# A lower bound that keeps the on-site repulsion, by freezing one spin at a time: the π electrons of CH₂=N···Cl···OCHO with Cl 1.77 Å from N and 3.86 Å from O6

The reacting complex CH₂=N···Cl···OCHO, with Cl 1.77 Å from N and 3.86 Å from O6, in a straight line. Bond lengths in Å: N–C3 1.25; C7–O8 1.19. We keep 7 electrons in 6 atom-centred combinations of ROHF/6-31G orbitals of the doublet, and freeze the other 48. They are 1 = p(Cl), 2 = p(N), 3 = p(C3), 4 = p(O6), 5 = p(C7), 6 = p(O8). Only the Coulomb integrals (pp|qq) are kept, and the mean field of the others is included in h.

H = Σ h_pq E_pq + ½ Σ (pq|rs) (E_pq E_rs − δ_qr E_ps), where E_pq = a†_p↑ a_q↑ + a†_p↓ a_q↓. It is defined by these rounded integrals, in units of 5 millihartree, with h_pq = h_qp and (pq|rs) = (qp|rs) = (rs|pq). Any others are zero.
h11 = −368, h22 = −350, h33 = −279, h44 = −334, h55 = −315, h66 = −346, h12 = −14, h23 = −33, h45 = −28, h46 = 4, h56 = −35
(11|11) = 107, (11|22) = 54, (11|33) = 38, (11|44) = 27, (11|55) = 23, (11|66) = 24, (22|22) = 149, (22|33) = 71, (22|44) = 19, (22|55) = 17, (22|66) = 18, (33|33) = 123, (33|44) = 17, (33|55) = 15, (33|66) = 15, (44|44) = 165, (44|55) = 69, (44|66) = 45, (55|55) = 131, (55|66) = 75, (66|66) = 165

Proved bounds are rounded outwards, gaps and percentages come from the printed bounds, and a number after “at most” is rounded up. Means, estimates and other approximate numbers below are rounded one at a time, so a list of them can miss its exact total in the last digit, and one that shows as zero may just be small.

The aim is to bound the lowest energy E of 7 electrons from below, by an argument whose matrices have only one row for each orbital. Write n1 = E_11, T12 = E_12 + E_21 and so on, and |A|² = A†A.

## A trial state

For an upper bound use a Gutzwiller state ψ. Start from the determinant with these molecular orbitals, given as unnormalized combinations of orbitals 1 to 6:
two electrons in each of (0, 0, 0, 12, 11, 20), (1, 17, 20, 0, 0, 0) and (20, 1, −2, 0, 0, 0)
one up electron in (0, 0, 0, 20, 1, −13)
Expand it in occupations of the original orbitals, and multiply each term by g_p for every doubly occupied p, with g = (0.8, 0.85, 0.45, 0.3, 1, 0.4).
Summing exactly over its 81 determinants gives, for the occupations and the main hops,
⟨n1⟩ ≈ 1.98, ⟨n2⟩ ≈ 1.09, ⟨n3⟩ ≈ 0.93, ⟨n4⟩ ≈ 1.00, ⟨n5⟩ ≈ 0.84, ⟨n6⟩ ≈ 1.17, ⟨T12⟩ ≈ 0.27, ⟨T23⟩ ≈ 1.77, ⟨T45⟩ ≈ 0.82, ⟨T56⟩ ≈ 1.57
The one-electron part of H has the mean −2509.855 and the repulsion 851.194, both rounded up, so E ≤ −1658.66.

## Dropping the fluctuations

Measure the charges from round values near their means, δn = n − (2, 1.1, 0.9, 1, 0.8, 1.2), and let W = ½ Σ (pp|qq) δn_p δn_q, summed over all p and q. Then
H − W = −1286.19 − 39.7 n1 − 34.5 n2 − 28.7 n3 − 52.1 n4 − 38.5 n5 − 44.2 n6 − 14 T12 − 33 T23 − 28 T45 + 4 T46 − 35 T56
Call the matrix of this one-electron operator F. Its eigenvalues, rounded down and checked exactly, are −85.97, −68.59, −52.86, −37.98, 3.66 and 4.02. The Coulomb matrix (pp|qq) is positive definite, so dropping W and filling the lowest levels gives Onsager's bound, E ≥ −1286.19 − 2·85.97 − 2·68.59 − 2·52.86 − 37.98 = −1739.01.

That is about 80.35 below the upper bound, and ⟨W⟩ in ψ accounts for 45.93 of it, because hopping keeps the charges fluctuating:
⟨δn1²⟩ ≈ 0.02, ⟨δn2²⟩ ≈ 0.29, ⟨δn3²⟩ ≈ 0.28, ⟨δn4²⟩ ≈ 0.10, ⟨δn5²⟩ ≈ 0.32, ⟨δn6²⟩ ≈ 0.27

## How much on-site repulsion can be kept

The next argument can handle on-site terms ½ u_p δn_p², so take as much of them out of W as leaves the rest a sum of squares. Then Σ u_p c_p² can't exceed Σ (pp|qq) c_p c_q for any charges c that add up to zero. The tightest limits from moving one charge between two orbitals, along with the tightest for each orbital, are
u1 + u2 ≤ 148, u1 + u3 ≤ 154, u2 + u3 ≤ 130, u4 + u5 ≤ 158, u5 + u6 ≤ 146
W is smallest on a pattern of charges near c = (0, 0, 0, −1, 2, −1), which gives the limit u4 + 4 u5 + u6 ≤ 368.
Each unit of u_p gains about ½ ⟨δn_p²⟩, and the estimates here use unrounded values. Equal values can go up to about 61.1, for an estimated gain of 38.9. By this estimate, it is better to spend where the fluctuation is largest for its coefficient in these limits. Within the limits from every possible c, we maximize a weighted sum of the √(u_p + ū), where ū is the limit for equal values. We try weighting by the fluctuations, and then by how fast each u_p raises the next argument's bound, and keep the u with the higher bound. Tuning numerically gives
u = (4, 72, 52, 96, 36, 100), with an estimated gain of 41.5.
With these values, the rest of W is smallest on a pattern of charges near c = (1, −2, 2, −2, 4, −3), which gives the limit u1 + 4 u2 + 4 u3 + 4 u4 + 16 u5 + 9 u6 ≤ 2392.
The δn add up to zero, so eliminate δn6 from W′ = W − ½ Σ u_p δn_p² and complete the square in each of the others in turn. The weights are about 60, 28, 2.0, 18 and 0.70, all positive, so W′ ≥ 0, and dropping it leaves a Hubbard model.

## Freezing one spin at a time

Let z_p = n_p − 1 and s_pσ = 2 a†_pσ a_pσ − 1, which is ±1. Then ½ u_p z_p² = Δ_p (1 + s_p↑ s_p↓), with Δ = u/4. Following Langer and Mattis, give half of this interaction to each spin. The up electrons then move in a potential ±Δ_p that the down electrons set:
K↑ = Σ M_pq (a†_p↑ a_q↑ − ½ δ_pq), with M_pq = f_pq + δ_pq Δ_p s_p↓,
and likewise for K↓. Off the diagonal, f = F. On it, f_pp = F_pp − u_p z̄_p − μ − v_p, where z̄ = z − δn is roughly the mean of z, and μ is a chemical potential, which is tuned, and usually puts zero between the filled and empty eigenvalues of f, or near a half-filled one. The terms v_p z_p are held back to cancel ones that the squares will produce, so v is adjusted to match those, both before and after the squares are rounded. Take
Δ = (1, 18, 13, 24, 9, 25)
z̄ = (1, 0.1, −0.1, 0, −0.2, 0.2)
μ = −36
v = (−0.7, −2.4, 2, −7.3, 1.3, −9.7)
Then f has the diagonal (−7, −3.3, 10.5, −8.8, 3.4, −18.5). The constant gains tr F + Σ Δ + ½ Σ u z̄² + μ Σ z, and becomes −1286.19 − 237.7 + 90 + 5.34 − 36 = −1464.55. So
H ≥ K↑ + K↓ − 1464.55 − 0.7 z1 − 2.4 z2 + 2 z3 − 7.3 z4 + 1.3 z5 − 9.7 z6

For two vectors χ and φ, let C = Σ χ_p a_p↑ and B = Σ (Mφ)_p a_p↑. The s_p↓ commute with every a_q↑, so B†B + BB† is just |Mφ|², and the terms with six fermion operators cancel between these two squares:
|wC + B|² + |wC† − B†|² = w² |χ|² + |Mφ|² + w ([C†, B] + [B†, C])
If the χ and φ run over dual bases, the commutators add up to 4K↑. Since s² = 1, |Mφ|² = φ·Qφ + 2 Σ Δ_p φ_p (fφ)_p s_p↓, where Q = f² + Δ². So, dividing by 4w and adding the two spins,
K↑ + K↓ ≥ −Σ (w |χ|² + φ·Qφ/w)/2 − Σ r_p z_p, with r_p = Δ_p Σ φ_p (fφ)_p/w,
where the unlabelled sums run over the basis, and each member has its own w > 0. Call the first sum the cost. The lower triangle of Q, rounded, is
1: 246
2: 144, 1620
3: 462, −238, 1368
4: 0, 0, 0, 1453
5: 0, 0, 0, 11, 2102
6: 0, 0, 0, 871, 417, 2208

## Choosing the basis

The simplest choice makes χ = φ each orbital in turn, with w = √Q_pp. The cost is then about 15.7 + 40.2 + 37.0 + 38.1 + 45.8 + 47.0 = 223.8, which would give about −1688.4 if the terms in z still cancelled. That wastes the off-diagonal part of Q. Replacing the basis vector φ⁽ᵏ⁾ by φ⁽ᵏ⁾ − x φ⁽ʲ⁾, and χ⁽ʲ⁾ by χ⁽ʲ⁾ + x χ⁽ᵏ⁾, keeps the bases dual. To second order it is best at x = Q_jk/(w_j (w_j + w_k)), where it gains Q_jk²/(2 w_j w_k (w_j + w_k)). These are the pairs with a Q_jk that is not rounded to zero, or the twelve largest if there are more, worked out from the unrounded Q.

| j, k | x | estimated gain |
| --- | --- | --- |
| 1, 2 | 0.16 | 0.29 |
| 1, 3 | 0.56 | 3.49 |
| 2, 3 | −0.08 | 0.25 |
| 4, 5 | 0.00 | 0.00 |
| 4, 6 | 0.27 | 2.49 |
| 5, 6 | 0.10 | 0.43 |

No basis can bring the cost below the trace of √Q, which is about 214.5. That is reached when Σ w χχᵀ = √Q, so take the χ from completing squares in √Q, which to first order gives the x above. We choose the basis before the last adjustment of v, and so with a Q slightly different from the one shown. The dual vectors φ form a triangular matrix. Round it to one decimal, move entries below its diagonal by 0.1 where that lowers the cost, and drop those that gain almost nothing. The χ are then the exact duals of the φ, and are shown rounded. Each w is near √(φ·Qφ/|χ|²), and each cost (w |χ|² + φ·Qφ/w)/2 is rounded up.

| φ | χ | φ·Qφ | w | cost |
| --- | --- | --- | --- | --- |
| (1, 0, 0, 0, 0, 0) | (1, 0.3, 0.94, 0, 0, 0) | 246 | 11 | 22.04 |
| (−0.3, 1, 0, 0, 0, 0) | (0, 1, −0.2, 0, 0, 0) | 1556 | 39 | 40.23 |
| (−1, 0.2, 1, 0, 0, 0) | (0, 0, 1, 0, 0, 0) | 602.3 | 25 | 24.55 |
| (0, 0, 0, 1, 0, 0) | (0, 0, 0, 1, 0, 0.3) | 1453 | 37 | 39.81 |
| (0, 0, 0, 0, 1, 0) | (0, 0, 0, 0, 1, 0.1) | 2102 | 46 | 46.08 |
| (0, 0, 0, −0.3, −0.1, 1) | (0, 0, 0, 0, 0, 1) | 1755 | 42 | 41.9 |

They give r ≈ (−0.713, −2.416, 2.028, −7.326, 1.243, −9.643). Since |z_p| ≤ 1, what is left of Σ (v_p − r_p) z_p is at least −0.2. Hence
E ≥ −1464.55 − 22.04 − 40.23 − 24.55 − 39.81 − 46.08 − 41.9 − 0.2 = −1679.36
which closes 74% of the gap between Onsager's bound and the upper bound.

## Where the slack is

The lower bound is at most 20.70 below the upper bound. Evaluating each nonnegative part in ψ shows where that slack lies.

| part | slack |
| --- | --- |
| W′, the repulsion that was dropped | 4.39 |
| the squares of the first row | 2.12 |
| the squares of the second row | 0.71 |
| the squares of the third row | 0.75 |
| the squares of the fourth row | 4.29 |
| the squares of the fifth row | 3.04 |
| the squares of the sixth row | 5.17 |
| rounding, and the leftover terms in z | 0.23 |

## Result

So −1679.36 ≤ E ≤ −1658.66 is proved for this Hamiltonian. The window is 20.70 wide (about 104 millihartree). Diagonalizing in floating point gives E ≈ −1658.81, which isn't part of the proof.

# The same method for the π electrons of CH₂=N···Cl···OCHO with Cl 1.96 Å from N and 2.37 Å from O6

The reacting complex CH₂=N···Cl···OCHO, with Cl 1.96 Å from N and 2.37 Å from O6, in a straight line. Bond lengths in Å: N–C3 1.25; C7–O8 1.19. We keep 7 electrons in 6 atom-centred combinations of ROHF/6-31G orbitals of the doublet, and freeze the other 48. They are 1 = p(Cl), 2 = p(N), 3 = p(C3), 4 = p(O6), 5 = p(C7), 6 = p(O8). Only the Coulomb integrals (pp|qq) are kept, and the mean field of the others is included in h.

H = Σ h_pq E_pq + ½ Σ (pq|rs) (E_pq E_rs − δ_qr E_ps), where E_pq = a†_p↑ a_q↑ + a†_p↓ a_q↓. It is defined by these rounded integrals, in units of 5 millihartree, with h_pq = h_qp and (pq|rs) = (qp|rs) = (rs|pq). Any others are zero.
h11 = −391, h22 = −352, h33 = −284, h44 = −378, h55 = −342, h66 = −371, h12 = −10, h14 = −4, h16 = −1, h23 = −33, h45 = −28, h46 = 4, h56 = −35
(11|11) = 106, (11|22) = 50, (11|33) = 36, (11|44) = 42, (11|55) = 33, (11|66) = 33, (22|22) = 148, (22|33) = 70, (22|44) = 24, (22|55) = 21, (22|66) = 22, (33|33) = 123, (33|44) = 21, (33|55) = 18, (33|66) = 18, (44|44) = 166, (44|55) = 70, (44|66) = 45, (55|55) = 131, (55|66) = 75, (66|66) = 165

The aim is to bound the lowest energy E of 7 electrons from below, by an argument whose matrices have only one row for each orbital.

## A trial state

For an upper bound use a Gutzwiller state ψ. Start from the determinant with these molecular orbitals, given as unnormalized combinations of orbitals 1 to 6:
two electrons in each of (−1, 0, 0, 12, 11, 20), (0, 17, 20, 0, 0, 0) and (20, 1, −1, 2, 0, −1)
one up electron in (−2, 0, 0, 20, 1, −13)
Expand it in occupations of the original orbitals, and multiply each term by g_p for every doubly occupied p, with g = (0.9, 0.85, 0.45, 0.3, 1, 0.4).
Summing exactly over its 224 determinants gives, for the occupations and the main hops,
⟨n1⟩ ≈ 1.99, ⟨n2⟩ ≈ 1.09, ⟨n3⟩ ≈ 0.92, ⟨n4⟩ ≈ 1.00, ⟨n5⟩ ≈ 0.84, ⟨n6⟩ ≈ 1.17, ⟨T12⟩ ≈ 0.16, ⟨T23⟩ ≈ 1.78, ⟨T45⟩ ≈ 0.82, ⟨T56⟩ ≈ 1.57
The one-electron part of H has the mean −2657.407 and the repulsion 928.653, both rounded up, so E ≤ −1728.75.

## Dropping the fluctuations

Measure the charges from round values near their means, δn = n − (2, 1.1, 0.9, 1, 0.8, 1.2), and let W = ½ Σ (pp|qq) δn_p δn_q, summed over all p and q. Then
H − W = −1362.395 − 36.6 n1 − 33 n2 − 28.8 n3 − 55.7 n4 − 37.4 n5 − 44.1 n6 − 10 T12 − 4 T14 − T16 − 33 T23 − 28 T45 + 4 T46 − 35 T56
Its eigenvalues, rounded down and checked exactly, are −86.59, −65.85, −55.09, −35.65, 3.23 and 4.32. The Coulomb matrix (pp|qq) is positive definite, so dropping W and filling the lowest levels gives Onsager's bound, E ≥ −1362.395 − 2·86.59 − 2·65.85 − 2·55.09 − 35.65 = −1813.105.

That is about 84.36 below the upper bound, and ⟨W⟩ in ψ accounts for 45.58 of it, because hopping keeps the charges fluctuating:
⟨δn1²⟩ ≈ 0.01, ⟨δn2²⟩ ≈ 0.28, ⟨δn3²⟩ ≈ 0.28, ⟨δn4²⟩ ≈ 0.10, ⟨δn5²⟩ ≈ 0.32, ⟨δn6²⟩ ≈ 0.27

## How much on-site repulsion can be kept

The next argument can handle on-site terms ½ u_p δn_p², so take as much of them out of W as leaves the rest a sum of squares. Then Σ u_p c_p² can't exceed Σ (pp|qq) c_p c_q for any charges c that add up to zero. The tightest limits from moving one charge between two orbitals, along with the tightest for each orbital, are
u1 + u2 ≤ 154, u1 + u3 ≤ 157, u2 + u3 ≤ 131, u4 + u5 ≤ 157, u5 + u6 ≤ 146
W is smallest on a pattern of charges near c = (0, 0, 0, −1, 2, −1), which gives the limit u4 + 4 u5 + u6 ≤ 365.
Equal values can go up to about 60.4, for an estimated gain of 38.1. Tuning numerically gives
u = (0, 74, 54, 88, 36, 96), with an estimated gain of 41.0.
The δn add up to zero, so eliminate δn6 from W′ = W − ½ Σ u_p δn_p² and complete the square in each of the others in turn. The weights are about 55, 31, 0.76, 19 and 1.7, all positive, so W′ ≥ 0, and dropping it leaves a Hubbard model.

## Freezing one spin at a time

Take
Δ = (0, 18.5, 13.5, 22, 9, 24)
z̄ = (1, 0.1, −0.1, 0, −0.2, 0.2)
μ = −33
v = (0, −2.5, 2.1, −9, 1, −10.3)
Then f has the diagonal (−3.6, −4.9, 7.5, −13.7, 1.8, −20). The constant gains tr F + Σ Δ + ½ Σ u z̄² + μ Σ z, and becomes −1362.395 − 235.6 + 87 + 3.28 − 33 = −1540.715. So
H ≥ K↑ + K↓ − 1540.715 − 2.5 z2 + 2.1 z3 − 9 z4 + z5 − 10.3 z6

The lower triangle of Q, rounded, is
1: 130
2: 85, 1555
3: 330, −86, 1328
4: 65, 40, 0, 1488
5: 147, 0, 0, 193, 2093
6: 8, 10, 0, 849, 525, 2218

## Choosing the basis

The simplest choice makes χ = φ each orbital in turn, with w = √Q_pp. The cost is then about 11.4 + 39.4 + 36.4 + 38.6 + 45.8 + 47.1 = 218.7, which would give about −1759.4 if the terms in z still cancelled. That wastes the off-diagonal part of Q. These are the pairs with a Q_jk that is not rounded to zero, or the twelve largest if there are more, worked out from the unrounded Q.

| j, k | x | estimated gain |
| --- | --- | --- |
| 1, 2 | 0.15 | 0.16 |
| 1, 3 | 0.61 | 2.74 |
| 1, 4 | 0.11 | 0.10 |
| 1, 5 | 0.23 | 0.36 |
| 1, 6 | 0.01 | 0.00 |
| 2, 3 | −0.03 | 0.03 |
| 2, 4 | 0.01 | 0.01 |
| 2, 6 | 0.00 | 0.00 |
| 4, 5 | 0.06 | 0.13 |
| 4, 6 | 0.26 | 2.32 |
| 5, 6 | 0.12 | 0.69 |

No basis can bring the cost below the trace of √Q, which is about 210.4. That is reached when Σ w χχᵀ = √Q, so take the χ from completing squares in √Q, which to first order gives the x above.

| φ | χ | φ·Qφ | w | cost |
| --- | --- | --- | --- | --- |
| (1, 0, 0, 0, 0, 0) | (1, 0.3, 1.07, 0.193, 0.393, −0.096) | 130 | 7.3 | 17.8 |
| (−0.3, 1, 0, 0, 0, 0) | (0, 1, −0.1, 0.01, 0.01, −0.01) | 1516 | 39 | 39.14 |
| (−1.1, 0.1, 1, 0, 0, 0) | (0, 0, 1, −0.1, −0.1, 0.06) | 738.4 | 27 | 27.5 |
| (−0.3, 0, 0.1, 1, 0, 0) | (0, 0, 0, 1, 0, 0.3) | 1454 | 37 | 39.82 |
| (−0.5, 0, 0.1, 0, 1, 0) | (0, 0, 0, 0, 1, 0.1) | 1959 | 44 | 44.49 |
| (0.3, 0, −0.1, −0.3, −0.1, 1) | (0, 0, 0, 0, 0, 1) | 1759 | 42 | 41.95 |

They give r ≈ (0.000, −2.442, 2.174, −8.958, 0.942, −10.286). Since |z_p| ≤ 1, what is left of Σ (v_p − r_p) z_p is at least −0.25. Hence
E ≥ −1540.715 − 17.8 − 39.14 − 27.5 − 39.82 − 44.49 − 41.95 − 0.25 = −1751.665
which closes 73% of the gap between Onsager's bound and the upper bound.

## Where the slack is

The lower bound is at most 22.92 below the upper bound.

| part | slack |
| --- | --- |
| W′, the repulsion that was dropped | 4.55 |
| the squares of the first row | 2.73 |
| the squares of the second row | 0.56 |
| the squares of the third row | 0.78 |
| the squares of the fourth row | 5.63 |
| the squares of the fifth row | 2.85 |
| the squares of the sixth row | 5.51 |
| rounding, and the leftover terms in z | 0.29 |
| rounding of the total and of the rows above | 0.02 |

## Result

So, rounding outwards, −1751.67 ≤ E ≤ −1728.75 is proved for this Hamiltonian. The window is 22.92 wide (about 115 millihartree). Diagonalizing in floating point gives E ≈ −1729.00, which isn't part of the proof.